Onsager's lower bound for U⁶⁺

The uranium ion U⁶⁺ has 86 electrons and a fixed nucleus, with H = Σᵢ(−½∇ᵢ² − 92/rᵢ) + W (continuum, nonrelativistic, atomic units), where W sums 1/rᵢⱼ over 3655 pairs. Bound its lowest energy E by replacing W with a one-electron potential.

Bounds are rounded outwards (lower ones down, upper ones up). Gaps and percentages come from the printed numbers.

The Hartree–Fock determinant [Xe] 4f¹⁴ 5d¹⁰ 6s² 6p⁶ ¹S gives E ≤ −25657. Its repulsion, 9312, is a spherical Hartree energy of 9740 less X = 428 for exchange and self-interaction. Dropping W leaves hydrogenic shells with 2, 8, 18, 32 and 26 electrons, so E ≥ −92²(2/2 + 8/8 + 18/18 + 32/32 + 26/50) ≥ −38258.

Smear each electron into a unit cloud ∝ exp(−|x − xᵢ|²/s²). By Newton's theorem two clouds repel by at most 1/rᵢⱼ, and the 86 clouds minus any screening charge σ have positive Coulomb energy, a square that we drop. If σ is a sum of Gaussians with charges q and radii a,

W ≥ Σᵢu(rᵢ) − D,  u(r) = Σq erf(r/√(a² + s²))/r − 1/(√(2π)s),  D = ΣΣqq′/√(π(a² + a′²)).

The electrons are now independent, so E is at least the sum of the 86 lowest levels of −½∇² − 92/r + u, less D. One Gaussian, with q = 66, a = 0.21 and s = 0.057, makes u = 66 erf(r/√0.047349)/r − 1/(0.057√(2π)) and D = 66²/(0.21√(2π)) ≤ 8275.21. Sturm counts bound the levels from below, per electron: 1s² −3897.61, 2s² −734.25, 2p⁶ −731.04, 3s² −186.60, 3p⁶ −180.88, 3d¹⁰ −168.65, 4s² −59.60, 4p⁶ −55.28, 4d¹⁰ −46.07, 5s² −33.40, 5p⁶ −31.66, 4f¹⁴ −31.30, 5d¹⁰ −28.18, 6s² −23.03, 5f⁶ −22.77, so E ≥ −18865.96 − 8275.21 ≥ −27142.

Mean radii run from 0.016 to 1.7, so let each electron take, at each r, the allowed s that makes u largest. Each row refits the parameters (the first four rows start from the later ones), and its gap is measured from −25657.

Gaussians in σ | total charge | allowed widths | E ≥ | gap | gap/X | seconds
1 | 66 | 0.057 | −27142 | 1485 | 3.47 | 0.4
6 | 86.13 | 0.044 | −26568 | 911 | 2.13 | 0.5
5 | 86.1 | 0.026, 0.093 | −26246 | 589 | 1.38 | 0.5
6 | 85.8 | 0.02, 0.05, 0.14 | −26165 | 508 | 1.19 | 0.7
1 | 65.6 | all | −26872 | 1215 | 2.84 | 0.3
2 | 77.5 | all | −26179 | 522 | 1.22 | 0.4
3 | 82.7 | all | −26094 | 437 | 1.02 | 1
4 | 84.9 | all | −26075 | 418 | 0.977 | 1
5 | 85.2 | all | −26073 | 416 | 0.972 | 2
6 | 86.1 | all | −26072 | 415 | 0.970 | 2

Of the first row's gap, more Gaussians alone remove 39%, free widths alone 18%, and both 72%.

With the single width 0.044, (q, a) = (4.4, 0.05), (0.63, 0.064), (14.9, 0.099), (33.1, 0.26), (22.4, 0.63), (10.7, 1.4) gives D ≤ 9234.84 and, per electron, the lower bounds 1s² −3815.74, 2s² −680.64, 2p⁶ −670.06, 3s² −175.91, 3p⁶ −167.17, 3d¹⁰ −147.34, 4s² −51.35, 4p⁶ −46.93, 4d¹⁰ −37.77, 4f¹⁴ −24.45, 5s² −19.62, 5p⁶ −17.88, 5d¹⁰ −14.66, 6s² −12.13, 6p⁶ −11.60, so E ≥ −17332.62 − 9234.84 ≥ −26568.

The last row's (q, a) = (1.5, 0.015), (5, 0.041), (14, 0.1), (32.5, 0.26), (24.7, 0.64), (8.4, 1.4) gives D ≤ 9719.21 (the unrounded sum of self-energies near 59.8, 243, 782, 1621, 380, 20.1 and cross terms near 194, 234, 211, 65.3, 10.2, 731, 697, 217, 33.8, 1843, 602, 94.5, 1311, 216, 152). At a few radii, with one term for each Gaussian and the smeared electron's self-energy last, adding the terms as rounded:

r | best s | u(r) | screened charge 92 − ru
0.01 | 0.011 | 83 + 130 + 157 + 141 + 44 + 7 − 36 = 526 | 86.7
0.03 | 0.017 | 47 + 110 + 151 + 140 + 44 + 7 − 23 = 476 | 77.7
0.1 | 0.036 | 15.0 + 49.5 + 114.3 + 133.2 + 43.1 + 6.8 − 11.1 = 350.8 | 56.9
0.3 | 0.084 | 5.0 + 16.7 + 46.6 + 95.3 + 40.3 + 6.7 − 4.7 = 205.9 | 30.2
1 | 0.31 | 1.50 + 5.00 + 14.00 + 32.48 + 23.55 + 5.68 − 1.29 = 80.92 | 11.1
3 | 1.2 | 0.50 + 1.67 + 4.66 + 10.83 + 8.22 + 2.74 − 0.33 = 28.29 | 7.1

Its lowest levels, beside those of the bare nucleus:

subshell | electrons | −92²/2n² | level ≥ | running sum
1s | 2 | −4232 | −3723.16 | −7446.32
2s | 2 | −1058 | −652.74 | −8751.80
2p | 6 | −1058 | −633.37 | −12552.02
3s | 2 | −470 | −168.27 | −12888.56
3p | 6 | −470 | −158.44 | −13839.20
3d | 10 | −470 | −139.58 | −15235.00
4s | 2 | −265 | −45.30 | −15325.60
4p | 6 | −265 | −40.67 | −15569.62
4d | 10 | −265 | −31.90 | −15888.62
4f | 14 | −265 | −19.68 | −16164.14
5s | 2 | −169 | −12.32 | −16188.78
5p | 6 | −169 | −10.49 | −16251.72
5d | 10 | −169 | −7.22 | −16323.92
6s | 2 | −118 | −4.04 | −16332.00
6p | 6 | −118 | −3.43 | −16352.58

So E ≥ −16352.58 − 9719.21 ≥ −26072, and the gap of 415 is 1.6% of the upper bound's size and 4.5% of the repulsion. Deleting each Gaussian in turn, without refitting, costs 61, 332, 1221, 2360, 500 and 24.

Evaluating each step in the determinant splits the gap (uncertified):

source | first row | last row
smearing | 597 | 179
square: clouds about their mean | 341 | 231
square: that mean minus σ | 434 | 2
the rest: orbital relaxation, mesh and rounding | 113 | 3

The hole energy, u minus the potential of σ, stands in for exchange. Per electron:

orbital | ⟨r⟩ | s there | exchange | hole energy | ratio
1s | 0.016 | 0.013 | −32.4 | −49.5 | 1.5
2s | 0.069 | 0.028 | −13.6 | −23.6 | 1.7
2p | 0.058 | 0.025 | −13.5 | −26.1 | 1.9
3s | 0.17 | 0.054 | −6.99 | −12.7 | 1.8
3p | 0.16 | 0.051 | −6.86 | −13.3 | 1.9
3d | 0.14 | 0.046 | −6.71 | −14.1 | 2.1
4s | 0.36 | 0.099 | −3.80 | −6.87 | 1.8
4p | 0.36 | 0.099 | −3.65 | −6.96 | 1.9
4d | 0.36 | 0.099 | −3.37 | −6.96 | 2.1
4f | 0.35 | 0.097 | −2.93 | −6.82 | 2.3
5s | 0.75 | 0.22 | −1.69 | −3.27 | 1.9
5p | 0.78 | 0.23 | −1.54 | −3.17 | 2.1
5d | 0.86 | 0.26 | −1.19 | −2.84 | 2.4
6s | 1.6 | 0.55 | −0.629 | −1.35 | 2.1
6p | 1.7 | 0.59 | −0.511 | −1.23 | 2.4

Summed over the determinant's electrons, hole energies overshoot exchange by 34, 96, 124, 116, 29 and 5.8 in shells n = 1, 2, 3, 4, 5 and 6. The gap is 126 times the 6p orbital's binding energy, 3.30, far too coarse for ionization energies.